Certifying the spin gap of an 11-site piece of the square lattice in the attractive Hubbard model

The sites, with one orbital each, lie on a square grid:

 1   2   3
 4   5   6   7   8
         9  10  11

The 14 nearest-neighbour bonds are 1–2–3, 4–5–6–7–8, 9–10–11, 1–4, 2–5, 3–6, 6–9, 7–10 and 8–11. The Hamiltonian is H = −Σ tᵢⱼhᵢⱼ + U Σ nᵢ↑nᵢ↓, where hᵢⱼ = Σσ (c†ᵢσ cⱼσ + h.c.) hops along a bond. The hopping tᵢⱼ is −0.2 on the diagonals 1–5, 2–4, 2–6, 3–5, 3–7, 5–9, 6–10, 7–9, 7–11 and 8–10, and 1 on the other bonds, with U = −4.

For six electrons in this finite lattice model, E(S) is the lowest energy with total spin S. Which spin lies lowest, and by how much?

Bounds are rounded outwards (lower ones down, upper ones up). Gaps and percentages come from the rounded numbers.

The one-electron levels are −2.337, −1.955, −1.193, −0.824, −0.752, −0.200, 0.070, 0.586, 1.169, 2.321 and 3.115, so six free electrons close a shell below a gap of 0.369. Site by site, the frontier orbitals are (0.40, 0.14, −0.29, 0.34, 0.04, −0.48, 0.04, 0.34, −0.29, 0.14, 0.40) at −1.193 and (0.22, 0.36, 0.33, −0.25, −0.35, −0.23, −0.35, −0.25, 0.33, 0.36, 0.22) at −0.824. Lieb's theorem for attraction gives a singlet ground state, but not the size of the gap.

S | multiplets | free electrons | E(S) ≤ (Lanczos vector)
0 | 9,075 | −10.97 | −17.190
1 | 13,068 | −10.60 | −15.232
2 | 4,620 | −9.40 | −12.023
3 | 462 | −7.26 | −7.261

The trial states suggest Δ = E(1) − E(0) ≈ 1.958, but a positive lower bound on Δ needs a lower bound on E(1) above −17.190. We minimize ⟨H⟩ over moments for which ⟨A†B⟩ is a positive semidefinite matrix, and verify the dual solution in interval arithmetic. The sector enters as ⟨A†Z⟩ = 0 for Z = Σnᵢ − 6 and the total Sᶻ − S and S⁺, which annihilate a multiplet's top state. Moments are averaged over the symmetry (1↔11, 2↔10, 3↔9, 4↔8, 5↔7). Rung 0 draws A and B from 1, cᵢσ, nᵢ, nᵢ↑nᵢ↓, cᵢ↑cᵢ↓ and the spins Sᵢ, and each later rung adds a family, all together with adjoints, spin-rotated images and i ↔ j.

rung | added | moments | seconds | E(0) ≥ | E(1) ≥ | Δ ≥ | Δ ≤
0 | – | 217 and 393 | 0.2 | −22.972 | −18.603 | −1.413 | 7.740
1 | nᵢ↓cᵢ↑ on the 11 sites | 302 and 563 | 0.2 | −18.060 | −16.494 | 0.696 | 2.828
2 | c†ⱼ↓cᵢ↑cᵢ↓ on the 14 nearest-neighbour bonds | 721 and 1399 | 1.8 | −17.966 | −16.265 | 0.925 | 2.734
3 | nᵢcⱼ↑ on the 14 nearest-neighbour bonds | 1429 and 2791 | 10 | −17.470 | −15.699 | 1.491 | 2.238
4 | c†ᵢσ cⱼσ′ and cᵢσ cⱼσ′ on the 14 nearest-neighbour bonds | 1850 and 3967 | 21 | −17.458 | −15.687 | 1.503 | 2.226

Rung 1 is the first to prove Δ > 0, and the last bracket is 37% as wide as the expected gap. For the other spins, rung 0 without the condition on S⁺ gives E(S) ≥ −13.399 for all S ≥ 2. So the ground state is a singlet, and these bounds put every other spin at least 1.503 higher. The differences of each rung's two lower bounds, 1.566, 1.701, 1.771 and 1.771 from rung 1 on, are only estimates. At rung 2, a rotation-invariant mixture with only ⟨S²⟩ ≥ 2 has 721 moments and gives E(1) ≥ −17.966, a loss of 1.701. Keeping Sᶻ = 1 but dropping the condition on S⁺ gives −16.265, with no loss at these digits.

Some uncertified moments at rung 4, beside the symmetry-averaged trial states', are:

moment | S = 0, optimum | S = 0, trial | S = 1, optimum | S = 1, trial
⟨Sᶻ₁⟩ | 0.000 | 0.000 | 0.081 | 0.075
⟨Sᶻ₂⟩ | 0.000 | 0.000 | 0.106 | 0.102
⟨Sᶻ₃⟩ | 0.000 | 0.000 | 0.082 | 0.088
⟨Sᶻ₄⟩ | 0.000 | 0.000 | 0.083 | 0.080
⟨Sᶻ₅⟩ | 0.000 | 0.000 | 0.091 | 0.091
⟨Sᶻ₆⟩ | 0.000 | 0.000 | 0.116 | 0.129
⟨h₁₂⟩ | 0.804 | 0.909 | 0.747 | 0.815
⟨h₁₄⟩ | 0.564 | 0.563 | 0.562 | 0.463
⟨h₂₃⟩ | 0.574 | 0.482 | 0.712 | 0.721
⟨h₂₅⟩ | 0.716 | 0.672 | 0.682 | 0.677
⟨h₃₆⟩ | 0.669 | 0.691 | 0.712 | 0.671
⟨h₄₅⟩ | 0.574 | 0.470 | 0.707 | 0.700
⟨h₅₆⟩ | 0.727 | 0.718 | 0.750 | 0.791
electrons per orbital at −1.193 | 1.053 | 1.137 | 0.987 | 0.953
electrons per orbital at −0.824 | 0.599 | 0.503 | 0.793 | 0.954
electrons per orbital at −0.752 | 0.311 | 0.291 | 0.363 | 0.133
electrons per orbital at −0.200 | 0.203 | 0.210 | 0.123 | 0.109

For other values of U the first rungs give these lower bounds on Δ.

U | E(0) ≤ | E(1) ≤ | difference | rung 1 | rung 2
−8 | −27.103 | −21.994 | 5.109 | 3.164 | 3.531
−2 | −13.400 | −12.529 | 0.871 | 0.284 | 0.399
1 | −10.230 | −9.937 | 0.293 | 0.109 | 0.145
2 | −9.703 | −9.448 | 0.255 | −0.199 | −0.145
4 | −9.041 | −8.857 | 0.184 | −0.658 | −0.590
8 | −8.429 | −8.307 | 0.122 | −1.117 | −1.053
16 | −8.008 | −7.934 | 0.074 | −1.412 | −1.383